Sharing the field among bonds: the XYZ model in a field on an infinite decorated chain of three sites per cell

Each site has a spin ½ with Pauli matrices X, Y, Z, and a string is a product of these. H is the sum of h over all shifts of the site numbers by multiples of 3. Enclose the ground-state energy per cell, e₀, for
  (a) h = −2X₁X₂ + Y₁Y₂ + 2Z₁Z₂ − 6X₁X₃ + 2Z₁Z₃ − 2X₁X₄ + Y₁Y₄ + 2Z₁Z₄ − 2X₃X₄ + Y₃Y₄ + 2Z₃Z₄ − 12Z₁ − 2Z₂ − 6Z₃
  (b) h = −5X₁X₂ − Y₁Y₂ − 5X₁X₃ − Y₁Y₃ − 5X₁X₄ − Y₁Y₄ − Z₁Z₄ − 5X₃X₄ − Y₃Y₄ − 4Z₁ − 8Z₂ − 8Z₃
  (c) h = −4X₁X₂ − Y₁Y₂ − 9X₁X₃ − 3Y₁Y₃ − Z₁Z₃ − 2X₁X₄ + Y₁Y₄ + 2Z₁Z₄ − 4X₃X₄ − Y₃Y₄ − 12Z₁ − 2Z₂ − 6Z₃
  (d) h = −10X₁X₂ − 2Y₁Y₂ − Z₁Z₂ − 19X₁X₃ − 3Y₁Y₃ − Z₁Z₃ − 10X₁X₄ − 2Y₁Y₄ − Z₁Z₄ − 9X₃X₄ − Y₃Y₄ − 18Z₁ − 3Z₂ − 9Z₃

Bounds are rounded outwards (lower ones down, upper ones up). Percentages come from the rounded numbers as printed.

(a) Giving each term its own lowest eigenvalue, e₀ ≥ −43. On one bond, ZZ = q = ±1 is conserved, so YY = −qXX and the second Z is q times the first. That leaves two anticommuting strings, so xXX + yYY + zZZ with fields −b and −b′ has the lowest level qz − √((x − qy)² + (b + qb′)²), listed below for q = 1 and then −1. Each site's field may be divided among its bonds so as to raise the total. Split h, up to shifts, into the left sides of
  −2X₁X₂ + Y₁Y₂ + 2Z₁Z₂ − 2Z₁ − 2Z₂ ≥ min(2 − √(3² + 4²), −2 − √(1² + 0²)) = −3
  −6X₁X₃ + 2Z₁Z₃ − 4Z₁ − 4Z₃ ≥ min(2 − √(6² + 8²), −2 − √(6² + 0²)) = −8
  −2X₁X₄ + Y₁Y₄ + 2Z₁Z₄ − 2Z₁ − 2Z₄ ≥ −3
  −2X₃X₄ + Y₃Y₄ + 2Z₃Z₄ − 2Z₃ − 2Z₄ ≥ −3
So e₀ ≥ −17.

Both values of q tie on every bond, as these fields are tuned to make a product state exact. With ⟨Z⟩ = 1/2 and ⟨X⟩ = √3/2 on every site, ⟨h⟩ = −12·(3/4) + 8·(1/4) − 20·(1/2) = −17. The bounds meet, so e₀ = −17.

(b) Term by term, e₀ ≥ −45. Split h, up to shifts, into the left sides of
  −5X₁X₂ − Y₁Y₂ − (1/2)Z₁ − 8Z₂ ≥ min(−√(4² + (17/2)²), −√(6² + (15/2)²)) = −3√41/2
  −5X₁X₃ − Y₁Y₃ − (3/2)Z₁ − (7/2)Z₃ ≥ min(−√(4² + 5²), −√(6² + 2²)) = −√41
  −5X₁X₄ − Y₁Y₄ − Z₁Z₄ − (1/2)Z₁ − (1/2)Z₄ ≥ min(−1 − √(4² + 1²), 1 − √(6² + 0²)) = −1 − √17
  −5X₃X₄ − Y₃Y₄ − (9/2)Z₃ − Z₄ ≥ min(−√(4² + (11/2)²), −√(6² + (7/2)²)) = −√193/2
So e₀ ≥ −1 − √17 − 5√41/2 − √193/2 ≥ −28.0772.

For an upper bound, take these blocks side by side (unnormalized, with Z = 1 on ↑), repeated every three sites:
  5|↑⟩ + 4|↓⟩ on site 1, with ⟨X₁⟩ = 40/41, ⟨Y₁⟩ = 0, ⟨Z₁⟩ = 9/41
  4|↑⟩ + |↓⟩ on site 2, with ⟨X₂⟩ = 8/17, ⟨Y₂⟩ = 0, ⟨Z₂⟩ = 15/17
  2|↑⟩ + |↓⟩ on site 3, with ⟨X₃⟩ = 4/5, ⟨Y₃⟩ = 0, ⟨Z₃⟩ = 3/5
A term's mean is the product of its parts' means in the blocks. This gives ⟨h⟩ = −5·(40/41)·(8/17) − 5·(40/41)·(4/5) − 5·(40/41)·(40/41) − (9/41)·(9/41) − 5·(4/5)·(40/41) − 4·(9/41) − 8·(15/17) − 8·(3/5) ≤ −27.6445.

Hence −28.0772 ≤ e₀ ≤ −27.6445, a gap of 1.6% of the trial energy's depth below the spectrum's mean (at 0). A ring of 12 sites gives −27.677 (uncertified).

(c) Term by term, e₀ ≥ −48. Split h, up to shifts, into the left sides of
  −4X₁X₂ − Y₁Y₂ − 2Z₁ − 2Z₂ ≥ min(−√(3² + 4²), −√(5² + 0²)) = −5
  −9X₁X₃ − 3Y₁Y₃ − Z₁Z₃ − 4Z₁ − 4Z₃ ≥ min(−1 − √(6² + 8²), 1 − √(12² + 0²)) = −11
  −2X₁X₄ + Y₁Y₄ + 2Z₁Z₄ − 2Z₁ − 2Z₄ ≥ min(2 − √(3² + 4²), −2 − √(1² + 0²)) = −3
  −4X₃X₄ − Y₃Y₄ − 2Z₃ − 2Z₄ ≥ −5
So e₀ ≥ −24.

With ⟨Z⟩ = 1/2 and ⟨X⟩ = √3/2 on every site, ⟨h⟩ = −19·(3/4) + 1/4 − 20·(1/2) = −24. The bounds meet, so e₀ = −24.

(d) Term by term, e₀ ≥ −89. Split h, up to shifts, into the left sides of
  −10X₁X₂ − 2Y₁Y₂ − Z₁Z₂ − 3Z₁ − 3Z₂ ≥ min(−1 − √(8² + 6²), 1 − √(12² + 0²)) = −11
  −19X₁X₃ − 3Y₁Y₃ − Z₁Z₃ − 6Z₁ − 6Z₃ ≥ min(−1 − √(16² + 12²), 1 − √(22² + 0²)) = −21
  −10X₁X₄ − 2Y₁Y₄ − Z₁Z₄ − 3Z₁ − 3Z₄ ≥ −11
  −9X₃X₄ − Y₃Y₄ − 3Z₃ − 3Z₄ ≥ min(−√(8² + 6²), −√(10² + 0²)) = −10
So e₀ ≥ −53.

With ⟨Z⟩ = 1/3 and ⟨X⟩ = 2√2/3 on every site, ⟨h⟩ = −48·(8/9) − 3·(1/9) − 30·(1/3) = −53. The bounds meet, so e₀ = −53.